A moment hierarchy for spins 5/2 on a butterfly with four outer sites

All 8 sites have spin s = 5/2. H = Σ J Sᵢ·Sⱼ over 13 bonds:
J = 1 on 1–2, 1–3, 1–4, 1–5, 1–6, 2–3, 2–4, 2–7, 2–8, 3–5, 3–7, 4–6, 4–8
It has 1,679,616 states and 4 site symmetries. Enclose its ground-state energy E₀.

Bounds are rounded outwards (lower ones down, upper ones up). Gaps and percentages come from the printed bounds.

Luttinger–Tisza. As a matrix, J + diag(μ) ⪰ 0 for μ = 2.59 on {1,2}, 1.68 on {3,4} and 1.26 on {5,6,7,8}. Then H + ½Σ μSᵢ² is a sum of squares, and E₀ ≥ −½Σ μ s(s+1) = −½(2×2.59×8.75 + 2×1.68×8.75 + 4×1.26×8.75) ≥ −59.413. With s² instead, unentangled states have ⟨H⟩ ≥ −42.438.

Or split H into solvable pieces and their symmetry images, and add up the minima. S(A) sums the spins on the sites A:
  0.5 S(1,3,5)² ≥ 0.5×(1/2)×(3/2) = 0.375; likewise S(1,4,6)², S(2,3,7)² and S(2,4,8)²
  S₁·S₂ ≥ −(5/2)×(5/2 + 1) = −8.75
Subtract the squares' s(s+1) terms, 6×8.75 = 52.5. So E₀ ≥ 4×0.375 − 8.75 − 52.5 = −59.75. Luttinger–Tisza's optimum would make 0.5 S(1,3,5)² ≈ 0.30, below its minimum.

From above, couple spins of sizes a and b to c (a ⊗ b → c), step by step. In a coupled state Sᵢ acts as gᵢS(A) (projection theorem), with g = 1 at first. Joining A to B adds the energy K times the product S(A)·S(B), where K = Σ J gᵢgⱼ over the bonds between them:
  Align S(1,7,8) to 15/2: g = 1/3.
  Align S(2,5,6) to 15/2: g = 1/3.
  Align S(3,4) to 5: g = 1/2.
  S(1,7,8) with S(3,4), 15/2 ⊗ 5 → 15/2: product (63.75 − 63.75 − 30)/2 = −15, K = 4×1×(1/3)×(1/2) = 2/3, energy −10; g scales by (63.75 − 15)/63.75 = 13/17 and 4/17.
  S(1,3,4,7,8) with S(2,5,6), 15/2 ⊗ 15/2 → 0: product (0 − 63.75 − 63.75)/2 = −63.75, K = 5×1×(13/51)×(1/3) + 4×1×(2/17)×(1/3) = 89/153, energy −445/12.
So E₀ ≤ −10 − 445/12 = −565/12, with S = 0.

Matrix-product states of spin 0 keeping 10, 30, 100 and 135 multiplets (1 s) certify E₀ ≤ −50.001, −50.237, −50.239 and −50.239. From below, minimize ⟨H⟩ over moments that obey ⟨O†O⟩ ≥ 0 for O in a growing span of operators, and two commutator conditions that any ground state meets. Quadratics are Sᵢ·Sⱼ, Sᵢ×Sⱼ and the symmetric traceless tensors SᵢᵃSⱼᵇ (also with i = j). Gaps are relative to the best trial energy, −50.239:
  the identity and the 8 spins, which is Luttinger–Tisza with the best μ (10 moments, <0.1 s): E₀ ≥ −59.323, gap 18%
  + quadratics on the 13 bonds (81 moments, <0.1 s): E₀ ≥ −52.120, gap 3.7%
  + quadratics on 26 pairs within distance 2 (128 moments, 0.1 s): E₀ ≥ −51.291, gap 2.1%
  + quadratics on all 28 pairs (128 moments, 0.1 s): E₀ ≥ −51.234, gap 2.0%
  + ⟨[H, Sᵢ·Sⱼ×Sₖ]⟩ = 0 (128 moments, <0.1 s): E₀ ≥ −51.176, gap 1.9%
  + ⟨[O†, [H, O]]⟩ ≥ 0 (128 moments, 0.3 s): E₀ ≥ −51.045, gap 1.6%
  + Sᵢ(Sⱼ·Sₖ) and Sᵢ·Sⱼ×Sₖ on connected sites (645 moments, 0.7 s): E₀ ≥ −50.551, gap 0.62%
So −6.3189 ≤ E₀/8 ≤ −6.2798. Entanglement gains at least −42.438 + 50.239 = 7.801, and the enclosure's width, 0.312, is 4.0% of that.

The quadratics gain 8.089 in reaching −51.234. That bound falls to −52.292 (13% of the gain lost) without Sᵢ·Sⱼ, falls to −58.134 (85% of the gain lost) without Sᵢ×Sⱼ and falls to −51.260 (under 1% of the gain lost) without the tensors.

Uncertified mean ⟨Sᵢ·Sⱼ⟩ in the last relaxation (trial state in brackets), for 24 of the 28 pairs:
  distance 1: −6.45 (−6.63) on 1–2, −0.84 (−0.42) on 4 pairs like 1–3, −4.92 (−5.04) on 4 pairs like 1–5, −5.26 (−5.44) on 4 pairs like 3–5
  distance 2: 4.81 (4.40) on 4 pairs like 1–7, 1.09 (−3.40) on 3–4, −0.10 (3.19) on 4 pairs like 3–6
  distance 3: −3.82 (−6.02) on 2 pairs like 5–8
The pieces' gap of 19% arises as the trial state's unrounded correlations give 0.5 S(1,3,5)² ≈ 2.2 against 0.375 and S₁·S₂ ≈ −6.6 against −8.75.

With ⟨H⟩ at most the trial energy, quadratics and commutators certify that in any ground state ⟨Sᵢ·Sⱼ⟩, averaged over the 4 pairs like 1–3, is in [−2, 0.18], which leaves its sign open. Likewise S(S+1) ≤ 16, so the total spin is at most 3.